Klein–Gordon levels of a pion bound to a uniformly charged Cf nucleus, from both sides

In the continuum in three dimensions (ħ = c = 1, unit mass), (E − V)²ψ = (1 − ∇²)ψ with V = −0.715(3 − r²/29.16)/10.8 for r < 5.4 and −0.715/r beyond. This models a fixed nucleus with Z = 98, with rounded parameters and no other forces, and mc² is taken as 139.6 MeV. Bound the lowest positive E for ℓ = 0, ℓ = 1 and ℓ = 2. Errors are relative to the binding energy 1 − E.

Bounds are rounded outwards (lower ones down, upper ones up). Errors come from the printed numbers.

In each sector, and for any φ(r), completing a square gives 1 − ∇² ≥ M = 1 + φ′ + (2ℓ + 2)φ/r − φ². A solution needs (E − V)² ≥ M somewhere, and V ≤ 0, so E ≥ inf L with L = V + √M. From above, a trial energy E < 1 is at or above the level once ⟨(E − V)²⟩ ≥ 1 + ⟨p²⟩ in some state, so any reduced radial function u gives E ≤ ⟨V⟩ + √(1 + ⟨p²⟩ − ⟨V²⟩ + ⟨V⟩²). From a simple start, and with coefficients from convex optimization, each step adds the term that does best and can be rounded and proved in interval arithmetic, with near ties going to the shorter formula. A few of the others, picked by rank, are compared with it, using unrounded and uncertified optima. The tables give L at a few radii, the lower bound's error, and the time to round and prove it. Errors are measured from the middle of a validated node count's interval.

Take ℓ = 0. A point nucleus gives no bound, since 0.715 > 0.5.
1. With φ = 0.3, M = 0.6/r + 0.91 and L ≥ 0.867, tightest at r ≈ 4.0.
2. Adding r/(100 + r²) removes 84% of the error. That gain would be 89% as large with e^(−0.2r) and 30% with r/√(400 + r²). The constant drops out. With φ = 7.6r/(100 + r²), M = 1 + 22.8/(100 + r²) − 72.96r²/(100 + r²)² and L ≥ 0.8901, tightest at r ≈ 4.6.
3. Adding r/√(25 + r²) removes 65% of the error. That gain would be 93% as large with r/(25 + r²) and under 1% with e^(−2r). With φ = 14.5r/(100 + r²) − 0.405r/√(25 + r²), M = 1 − 1.215/√(25 + r²) − 0.164025r²/(25 + r²) + 43.5/(100 + r²) + 0.405r²/(25 + r²)^(3/2) + 11.745r²/((100 + r²)√(25 + r²)) − 239.25r²/(100 + r²)² and L ≥ 0.893, tightest at r ≈ 0, 4.5 and 8.7.
A node count gives 0.8945569 < E < 0.8945570.
step | L(1) | L(2.6) | L(4.5) | L(7.1) | L(10) | error | time
1 | 1.032 | 0.885 | 0.869 | 0.897 | 0.913 | 26% | 30 ms
2 | 0.9076 | 0.8985 | 0.8902 | 0.8938 | 0.8937 | 4.2% | 40 ms
3 | 0.8938 | 0.8948 | 0.8931 | 0.8948 | 0.8948 | 1.5% | 0.1 s
u = r e^(−0.27r) has ⟨p²⟩ = 0.0729, ⟨V⟩ ≈ −0.13575 and ⟨V²⟩ ≈ 0.02034, so the root is about 1.03489 and E ≤ 0.8992 (4.4%). u = r e^(−0.542√(r² + 64)) has ⟨p²⟩ ≈ 0.0790857, ⟨V⟩ ≈ −0.1435467 and ⟨V²⟩ ≈ 0.0219109, so the root is about 1.0381621 and E ≤ 0.894616 (0.056%). The Schrödinger level, near 0.89594 with its rest mass, is too high by about 1.3%.

Take ℓ = 1. As V ≥ −0.715/r, N = ½ + √(2.25 − 0.511225) ≈ 1.81863 gives E ≥ N/√(N² + 0.511225) ≥ 0.9306 (21%).
1. With φ = 0.35, M = 1.4/r + 0.8775 and L ≥ 0.9336, tightest at r ≈ 5.3.
2. Adding r/(100 + r²) removes 69% of the error. That gain would be 95% as large with r e^(−0.1r). The constant drops out. With φ = 6.53r/(100 + r²), M = 1 + 32.65/(100 + r²) − 55.7009r²/(100 + r²)² and L ≥ 0.9398, tightest at r ≈ 4.4 and 11.
A node count gives 0.9425259 < E < 0.9425260.
step | L(2) | L(4.7) | L(7.5) | L(11) | L(20) | error | time
1 | 1.0665 | 0.9357 | 0.9363 | 0.9374 | 0.9376 | 16% | 20 ms
2 | 0.9477 | 0.9401 | 0.9442 | 0.9399 | 0.9523 | 4.7% | 50 ms
u = r² e^(−0.29r) has ⟨p²⟩ = 0.0841, ⟨V⟩ ≈ −0.097005 and ⟨V²⟩ ≈ 0.010947, so the root is about 1.040463 and E ≤ 0.94346 (1.6%). u = r² e^(−0.343√(r² + 16)) has ⟨p²⟩ ≈ 0.08817913, ⟨V⟩ ≈ −0.09993396 and ⟨V²⟩ ≈ 0.01135766, so the root is about 1.04250097 and E ≤ 0.942568 (0.073%).

Take ℓ = 2. As V ≥ −0.715/r, N = ½ + √(6.25 − 0.511225) ≈ 2.895574 gives E ≥ N/√(N² + 0.511225) ≥ 0.97084 (0.91%).
1. With φ = 0.247, M = 1.482/r + 0.938991 and L ≥ 0.969, tightest at r ≈ 5.3 and ∞.
2. Adding r/(4 + r²) removes 88% of the error. That gain would be 99.7% as large with 1/(0.5 + r). With φ = 0.239 + 0.113r/(4 + r²), M = 1.434/r + 0.942879 + 0.791/(4 + r²) − 0.054014r/(4 + r²) − 0.238769r²/(4 + r²)² and L ≥ 0.97084, tightest at r ≈ 5.4 and 12.
A node count gives 0.9711028 < E < 0.9711029.
step | L(5) | L(8.8) | L(14) | L(20) | L(30) | error | time
1 | 0.9696 | 0.9711 | 0.9711 | 0.9708 | 0.9703 | 7.3% | 20 ms
2 | 0.97195 | 0.97085 | 0.97084 | 0.97087 | 0.97090 | 0.91% | 80 ms
u = r³ e^(−0.24r) has ⟨p²⟩ = 36/625 = 0.0576, ⟨V⟩ ≈ −0.0569847 and ⟨V²⟩ ≈ 0.0038387, so the root is about 1.0281092 and E ≤ 0.971125 (0.077%). u = r³ e^(−0.244√(r² + 2.25)) has ⟨p²⟩ ≈ 0.0585338, ⟨V⟩ ≈ −0.0574511 and ⟨V²⟩ ≈ 0.0038902, so the root is about 1.0285642 and E ≤ 0.971114 (0.039%).

Without the node counts, the best bounds above put the steps from one of these levels to the next between 6.30 and 6.92 MeV, and between 3.94 and 4.38 MeV.